Ground-state bootstrap of four planar rotors with nematic coupling

The angles φⱼ have period 2π, and nⱼ = −i ∂/∂φⱼ has no cut-off. H = n₁² + n₂² + n₃² + n₄² + V, with
  V = 2 cos 2φ₁ + 2 cos 2φ₂ + 2 cos 2φ₃ + 2 cos 2φ₄ − 4 cos(2φ₁ − 2φ₄) − 4 cos(2φ₂ − 2φ₄) − 4 cos(2φ₂ − 2φ₃).
Bound the ground energy E₀ on both sides.

Bounds are rounded outwards (lower ones down, upper ones up). Gaps and growth factors come from the printed numbers.

The ground state is invariant under φ₄ → φ₄ + π, φ₃ → φ₃ + π, φ₂ → φ₂ + π, φ₁ → φ₁ + π, (φ₁, φ₂, φ₃, φ₄) → (−φ₁, −φ₂, −φ₃, −φ₄) and (φ₁, φ₂, φ₃, φ₄) → (φ₃, φ₄, φ₁, φ₂). For an angle θ, write i[H, θ] = 2κm with [θ, m] = i, and V′ = i[m, V]. The stationarity of m sin tθ is the recursion 2κt⟨m cos tθ m⟩ = ⟨V′ sin tθ⟩ − ½κt³⟨cos tθ⟩. For instance, at t = 1:
  θ = 2φ₁: κ = 4, m = 0.5n₁, V′ = −2 sin 2φ₁ + 4 sin(2φ₁ − 2φ₄)
    ⟨m cos θ m⟩ = −0.125 − 0.25⟨cos 2φ₁⟩ + 0.25⟨cos 2φ₄⟩ + 0.125⟨cos 4φ₁⟩ − 0.25⟨cos(4φ₁ − 2φ₄)⟩
  θ = 2φ₁ − 2φ₄: κ = 8, m = 0.25n₁ − 0.25n₄, V′ = −sin 2φ₁ + sin 2φ₄ + 4 sin(2φ₁ − 2φ₄) + 2 sin(2φ₂ − 2φ₄)
    ⟨m cos θ m⟩ = (4 − ⟨cos 2φ₁⟩ − ⟨cos 2φ₄⟩ − 8⟨cos(2φ₁ − 2φ₄)⟩ + 2⟨cos(2φ₁ − 2φ₂)⟩ + ⟨cos(4φ₁ − 2φ₄)⟩ + ⟨cos(2φ₁ − 4φ₄)⟩ − 4⟨cos(4φ₁ − 4φ₄)⟩ − 2⟨cos(2φ₁ + 2φ₂ − 4φ₄)⟩)/32
  θ = 2φ₂: κ = 4, m = 0.5n₂, V′ = −2 sin 2φ₂ + 4 sin(2φ₂ − 2φ₄) + 4 sin(2φ₂ − 2φ₃)
    ⟨m cos θ m⟩ = −0.125 − 0.25⟨cos 2φ₂⟩ + 0.25⟨cos 2φ₃⟩ + 0.25⟨cos 2φ₄⟩ + 0.125⟨cos 4φ₂⟩ − 0.25⟨cos(4φ₂ − 2φ₄)⟩ − 0.25⟨cos(4φ₂ − 2φ₃)⟩

For a real periodic F, H is the local energy ε = (H exp F)/exp F plus a positive form in the operators ∂ⱼ − ∂ⱼF. Take
  F = −0.5 cos 2φ₁ − 0.5 cos 2φ₂ − 0.5 cos 2φ₃ − 0.5 cos 2φ₄ + 0.3 cos(2φ₁ − 2φ₄) + 0.2 cos(2φ₂ − 2φ₄) + 0.3 cos(2φ₂ − 2φ₃)
  ∂₁F = sin 2φ₁ − 0.6 sin(2φ₁ − 2φ₄)
  ∂₂F = sin 2φ₂ − 0.4 sin(2φ₂ − 2φ₄) − 0.6 sin(2φ₂ − 2φ₃)
  ∂₃F = sin 2φ₃ + 0.6 sin(2φ₂ − 2φ₃)
  ∂₄F = sin 2φ₄ + 0.6 sin(2φ₁ − 2φ₄) + 0.4 sin(2φ₂ − 2φ₄)
  ε = −2.88 + 0.6 cos 2φ₁ + cos 2φ₂ + 0.6 cos 2φ₃ + cos 2φ₄ + 0.5 cos 4φ₁ − 1.6 cos(2φ₁ − 2φ₄) − 0.24 cos(2φ₁ − 2φ₂) + 0.5 cos 4φ₂ − 2.4 cos(2φ₂ − 2φ₄) − 1.6 cos(2φ₂ − 2φ₃) + 0.5 cos 4φ₃ − 0.24 cos(2φ₃ − 2φ₄) + 0.5 cos 4φ₄ − 0.6 cos(4φ₁ − 2φ₄) − 0.6 cos(2φ₁ − 4φ₄) − 0.4 cos(4φ₂ − 2φ₄) − 0.6 cos(4φ₂ − 2φ₃) − 0.4 cos(2φ₂ − 4φ₄) − 0.6 cos(2φ₂ − 4φ₃) + 0.36 cos(4φ₁ − 4φ₄) + 0.24 cos(2φ₁ + 2φ₂ − 4φ₄) + 0.16 cos(4φ₂ − 4φ₄) + 0.24 cos(4φ₂ − 2φ₃ − 2φ₄) + 0.36 cos(4φ₂ − 4φ₃)
A sum of squares proves ε ≥ −9.7, so E₀ ≥ −9.7.

At level L, an operator O combines products of up to L of V's exponentials, and of up to L − 1 with one nⱼ. Every state has ⟨O†O⟩ ≥ 0, and the ground state is stationary and has ⟨O†[H, O]⟩ ≥ 0 too. The least and greatest ⟨H⟩ that they allow bound E₀, by exactly checked semidefinite duals. The gap is from the lower bound to the best trial energy, relative to the energy gained from V, −E₀ ≈ 6.73.

L | operators | lower, from ⟨O†O⟩ alone | lower | upper | gap | seconds
1 | 19 | −8.52 | −7.99 | none | 0.19 | 0.3
2 | 147 | −6.93 | −6.759 | −1.33 | 0.0040 | 94

Trial states give E₀ ≤ −6.12 (a product state) and E₀ ≤ −6.732 (all |nⱼ| ≤ 9). With constraints left out at level 2:

restriction | lower | distance from the best trial energy grows by
⟨O†[H, O]⟩ ≥ 0 only at level 1, stationarity kept | −6.91 | ×6.6
no product of two exponentials | −6.98 | ×9.2
no new operator uses 2φ₁ − 2φ₄ or 2φ₂ − 2φ₃ | −6.89 | ×5.9

The constraints bound other means too. The last two columns are uncertified.

mean of | certified at level 2, with ⟨H⟩ ≤ the trial energy | an optimum of ⟨O†O⟩ ≥ 0 at level 1 | product state
cos(2φ₁ − 2φ₄) | [0.545, 0.580] | 0.60 | 0.49
cos(2φ₂ − 2φ₄) | [0.571, 0.604] | 0.62 | 0.54

Second-order perturbation theory gives −5.00, which is provably too high. The harmonic approximation min V + ½Σω, with min V ≈ −20 and ω ≈ 4, 5.89, 8.94, 11.19, gives −4.99, which is provably too high.